Four estimates tested against bounds for the spin-1 XXZ model on a graph of five sites and seven bonds

The bonds ⟨ij⟩ are 1–2, 1–3, 1–4, 2–3, 2–4, 3–4, 4–5. H = Σ J [Δ SᵢᶻSⱼᶻ − SᵢˣSⱼˣ − SᵢʸSⱼʸ], in the sector whose total Sᶻ is N below its maximum. On which side of the lowest eigenvalue E₀ do the usual estimates from three moments of a state φ fall?
  (a) N = 5; J = 2; Δ = −2; φ is built from a configuration of lowest energy
  (b) N = 5; J = 2; Δ = 2; φ is built from a configuration of lowest energy

Bounds are rounded outwards (lower ones down, upper ones up), while estimates and Ritz values are rounded to the nearest. Percentages come from the rounded numbers as printed.

(a) Label each site by its number m of steps down from Sᶻ = 1, and write each coefficient as ψ times the root of the product of the binomial coefficients C(2, m). No off-diagonal element is positive, so by Perron–Frobenius some ground state is nonnegative and has every symmetry. Up to the site permutations (1 2 3) and (1 2), and flipping all spins, the amplitudes (with their weights) are ψ₁ on 22100 (12), ψ₂ on 22010 (12), ψ₃ on 22001 (12), ψ₄ on 21110 (48), ψ₅ on 21101 (48), ψ₆ on 21020 (24), ψ₇ on 21011 (48), ψ₈ on 11120 (16), ψ₉ on 11111 (32). The weight w counts the configurations that share an amplitude, times that product. H is symmetric for the squared norm Σ wψ², and ⟨H⟩ = Σ wψ(Hψ)/Σ wψ². On the amplitudes, H acts as
  (Hψ)₁ = −4ψ₁ − 2ψ₂ − 8ψ₄
  (Hψ)₂ = −2ψ₁ + 4ψ₂ − 2ψ₃ − 8ψ₄ − 4ψ₆
  (Hψ)₃ = −2ψ₂ + 8ψ₃ − 8ψ₅ − 8ψ₇
  (Hψ)₄ = −2ψ₁ − 2ψ₂ − 4ψ₄ − 2ψ₅ − 2ψ₆ − 2ψ₈
  (Hψ)₅ = −2ψ₃ − 2ψ₄ − 4ψ₇ − 4ψ₉
  (Hψ)₆ = −2ψ₂ − 4ψ₄ + 4ψ₆ − 4ψ₇ − 4ψ₈
  (Hψ)₇ = −2ψ₃ − 4ψ₅ − 2ψ₆ − 4ψ₉
  (Hψ)₈ = −6ψ₄ − 6ψ₆ + 4ψ₈ − 4ψ₉
  (Hψ)₉ = −6ψ₅ − 6ψ₇ − 2ψ₈

φ = (1, 0, 0, 0, 0, 0, 0, 0, 0) has Hφ = (−4, −2, 0, −2, 0, 0, 0, 0, 0) and H²φ = (36, 16, 4, 20, 4, 12, 0, 12, 0). Its means of H, H² and H³ are −48/12, 432/12, −4032/12, so its energy is η = −4, with variance σ² = 20 and third central moment κ = −32. In the span of φ and Hφ, the Ritz values are η + y ± √(y² + σ²) with y = κ/(2σ²), here −24/5 ± √(16/25 + 20) ≈ −9.343, −0.257, and φ's squared overlap with the lower state is p = [1 + y/√(y² + σ²)]/2 ≈ 0.412.

For any positive ψ, the lowest level is a weighted average of the entry-by-entry ratios Hψ/ψ, as the overlap of ψ with that nonnegative ground state shows. So the least ratio is a lower bound (Barta), while ⟨H⟩ is an upper bound. ψ = (60, 46, 35, 53, 40, 38, 38, 44, 44) gives Hψ = (−756, −582, −436, −668, −504, −480, −482, −546, −556), with ratios of about −12.6, −12.65, −12.46, −12.60, −12.6, −12.63, −12.68, −12.41, −12.64. The least gives E₀ ≥ −241/19 ≥ −12.6843, and ⟨H⟩ = (−544320 − 321264 − 183120 − 1699392 − 967680 − 437760 − 879168 − 384384 − 782848)/(43200 + 25392 + 14700 + 134832 + 76800 + 34656 + 69312 + 30976 + 61952) ≤ −12.6061.

Hence −12.6843 ≤ E₀ ≤ −12.6061, a gap of 0.62% of the trial energy's depth below the best unsymmetrized configuration (at 0). Numerically (uncertified) E₀ ≈ −12.6064, so the lower bound has over 99% of the slack.

Set against that enclosure, the estimates from φ (with the Ritz values and p unrounded) are
  Weinstein, η − σ: −8.472, above E₀
  Temple, η − σ²/(β − η) with the upper Ritz value for β: −9.343, above E₀
  Davidson, which multiplies the lower Ritz value's gain on η by 2 − p: −12.485, above E₀
  connected moments, η − σ⁴/κ: 8.500, above E₀
Temple's formula has returned the lower Ritz value, an upper bound: it needs a β that is at most the second level. Weinstein's interval η ± σ always holds some level, but here not the lowest.

(b) Now
  (Hψ)₁ = −4ψ₁ − 2ψ₂ − 8ψ₄
  (Hψ)₂ = −2ψ₁ − 4ψ₂ − 2ψ₃ − 8ψ₄ − 4ψ₆
  (Hψ)₃ = −2ψ₂ − 8ψ₃ − 8ψ₅ − 8ψ₇
  (Hψ)₄ = −2ψ₁ − 2ψ₂ − 4ψ₄ − 2ψ₅ − 2ψ₆ − 2ψ₈
  (Hψ)₅ = −2ψ₃ − 2ψ₄ − 8ψ₅ − 4ψ₇ − 4ψ₉
  (Hψ)₆ = −2ψ₂ − 4ψ₄ − 12ψ₆ − 4ψ₇ − 4ψ₈
  (Hψ)₇ = −2ψ₃ − 4ψ₅ − 2ψ₆ − 8ψ₇ − 4ψ₉
  (Hψ)₈ = −6ψ₄ − 6ψ₆ − 4ψ₈ − 4ψ₉
  (Hψ)₉ = −6ψ₅ − 6ψ₇ − 2ψ₈

φ = (0, 0, 1, 0, 0, 0, 0, 0, 0) has Hφ = (0, −2, −8, 0, −2, 0, −2, 0, 0) and H²φ = (4, 24, 100, 8, 40, 12, 40, 0, 24). Its means of H, H² and H³ are −96/12, 1200/12, −17856/12, so η = −8, with σ² = 36 and κ = −112. The Ritz values are −86/9 ± √(196/81 + 36) ≈ −15.754, −3.357, and p ≈ 0.375.

ψ = (16, 35, 55, 23, 35, 58, 39, 37, 26) gives Hψ = (−318, −698, −1102, −454, −696, −1162, −782, −738, −518), with ratios of about −19.875, −19.94, −20.04, −19.74, −19.89, −20.03, −20.05, −19.95, −19.92. The least gives E₀ ≥ −782/39 ≥ −20.0513, and ⟨H⟩ = (−61056 − 293160 − 727320 − 501216 − 1169280 − 1617504 − 1463904 − 436896 − 430976)/(3072 + 14700 + 36300 + 25392 + 58800 + 80736 + 73008 + 21904 + 21632) ≤ −19.9714.

Hence −20.0513 ≤ E₀ ≤ −19.9714, a gap of 0.67% of the trial energy's depth below the best unsymmetrized configuration (at −8). Numerically E₀ ≈ −19.9722, so the lower bound has 99% of the slack.

Set against that enclosure, the estimates from φ (with the Ritz values and p unrounded) are
  Weinstein: −14.000, above E₀
  Temple: −15.754, above E₀
  Davidson: −20.604, below E₀
  connected moments: 3.571, above E₀